Hydrogen in a spherical cavity with a screening cloud: local-energy bounds

In atomic units, H = −½∇² − 1/r + 0.75 − 0.0625r² acts in the 3D continuum region r < 2, with ψ = 0 at r = 2. The terms after the first two are the potential of a uniform cloud of charge −1 that fills the ball. Bound E, the lowest level with ℓ = 2, from both sides. Levels are counted within that sector.

Bounds, including intermediate ones, are rounded outwards (lower ones down, upper ones up). Gaps and shortfalls come from the printed numbers.

The terms 0.75 − 0.0625r² are at least 0.5. Removing the wall at r = 2 lowers every level, to the Coulomb level n = 2 + 1 = 3, so E ≥ −1²/(2·3²) + 0.5 ≥ 0.4444. A share 0.12 of the kinetic energy holds −1/r above its level n = 3, −(1/18)/0.12. The other 0.88 sees the empty cavity, whose lowest level exceeds 4.152, so E ≥ 0.88·4.152 − (1/18)/0.12 + 0.5 ≥ 3.690. The tangent 1/r ≤ (19/32)/r² + 8/19 turns the empty cavity's Bessel order 5/2 into 9/4. That function's first positive zero exceeds 5.451, so E ≥ 5.451²/8 − 8/19 + 0.5 ≥ 3.793.

Put r = 2x and write the radial function as r² f(x). On 0 < x < 1,
  Hf = [−x f″ − 6f′ − (4 − 6x + 2x³)f]/(8x).
The boundary condition is f(1) = 0. If f > 0 inside, E lies between the extremes of the local energy e = Hf/f (Barta). For e to stay finite, f needs f′(0) = −(2/3)f(0) (the cusp) and f″(1) = −6f′(1).

For f = a₀ + a₁x + a₂x² + a₃x³ that means 2a₀ + 3a₁ = 0, a₀ + a₁ + a₂ + a₃ = 0 and 3a₁ + 7a₂ + 12a₃ = 0, so f = 15 − 10x − 18x² + 13x³ = (1 − x)(15 + 5x − 13x²). Then e = (191 + 41x − 54x² − 5x³ + 13x⁴)/(60 + 20x − 52x²), which is least near x = 0.10 and greatest at x = 1, so 3.16 ≤ E ≤ 93/14.

Degree 4 allows:
  f = (1 − x)(3 + x − 5x² + 2x³) = 3 − 2x − 6x² + 7x³ − 2x⁴,
  f′ = −2 − 12x + 21x² − 8x³,
  f″ = −12 + 42x − 24x²,
  8x·Hf = 110x − 156x² + 2x³ + 54x⁴ − 14x⁶ + 4x⁷,
  e = (55 − 23x − 22x² + 5x³ + 5x⁴ − 2x⁵)/(12 + 4x − 20x² + 8x³).
Expand both polynomials in x^j(1 − x)^(5 − j):
j | numerator | denominator | ratio
0 | 55 | 12 | 4.583
1 | 252 | 64 | 3.938
2 | 436 | 116 | 3.759
3 | 351 | 92 | 3.815
4 | 132 | 32 | 4.125
5 | 18 | 4 | 4.500
The denominators are positive, so f has no other zero and e is a weighted mean of the ratios. Rows 2 and 0, rounded outwards, prove 3.758 ≤ E ≤ 4.584.

Degree 8 does better:
  f = (1 − x)(171 + 57x − 225x² − 55x³ + 111x⁴ + 40x⁵ − 57x⁶ + 13x⁷) = 171 − 114x − 282x² + 170x³ + 166x⁴ − 71x⁵ − 97x⁶ + 70x⁷ − 13x⁸,
  f′ = −114 − 564x + 510x² + 664x³ − 355x⁴ − 582x⁵ + 490x⁶ − 104x⁷,
  f″ = −564 + 1020x + 1992x² − 1420x³ − 2910x⁴ + 2940x⁵ − 728x⁶,
  8x·Hf = 5430x − 3636x² − 8690x³ + 4134x⁴ + 8246x⁵ − 6258x⁶ + 158x⁷ + 614x⁸ + 116x⁹ − 140x¹⁰ + 26x¹¹,
  e = (2715 + 897x − 3448x² − 1381x³ + 2742x⁴ − 387x⁵ − 308x⁶ − x⁷ + 57x⁸ − 13x⁹)/(684 + 228x − 900x² − 220x³ + 444x⁴ + 160x⁵ − 228x⁶ + 52x⁷).
Expand both polynomials in x^j(1 − x)^(9 − j):
j | numerator | denominator | ratio
0 | 2715 | 684 | 3.96930
1 | 25332 | 6384 | 3.96805
2 | 101468 | 25548 | 3.97166
3 | 227659 | 57320 | 3.97172
4 | 314370 | 79176 | 3.97052
5 | 276808 | 69724 | 3.97005
6 | 155556 | 39176 | 3.97070
7 | 53906 | 13576 | 3.97068
8 | 10482 | 2640 | 3.97045
9 | 873 | 220 | 3.96818
Rows 1 and 3, rounded outwards, prove 3.96804 ≤ E ≤ 3.97173. Subdivision sharpens that to 3.96818 ≤ E ≤ 3.97082, with e least at x = 1.

The next level in the sector is Δ ≈ 6.00 higher. Polynomials fitted to flatten e about a numerical solution's energy, checked exactly, give:
degree | lower | upper | gap/Δ | seconds
5 | 3.86 | 4.07 | 0.035 | 0.009
7 | 3.9678 | 3.9730 | 8.7e-4 | 0.01
9 | 3.970491 | 3.970546 | 9.2e-6 | 0.01
11 | 3.97051881 | 3.97051900 | 3.2e-8 | 0.02

At E ≈ 3.971 the eigenfunction's series begins 1 − 0.667x − 1.65x² + 0.991x³ + 1.02x⁴ − 0.565x⁵, and f/171 begins 1 − 0.667x − 1.65x² + 0.994x³ + 0.971x⁴ − 0.415x⁵. The printed f of degree 8 has ⟨r⟩ ≈ 1.279, against 1.279 for the eigenfunction (both uncertified). Its bounds are 4.4e-4 Δ apart, while its mean energy agrees with E to 1e-8 Δ. The comparison bounds fall short of the best upper bound by 0.59 Δ (free atom), 0.047 Δ (shared kinetic energy) and 0.030 Δ (inverse-square tangent).

Local-energy bounds on the same level with ∂ψ/∂r = −σψ at r = 2:
σ | lower | upper
0 | 1.3469 | 1.3470
0.5 | 1.8111 | 1.8112
5 | 3.2849 | 3.2850
∞ (ψ = 0) | 3.9705 | 3.9706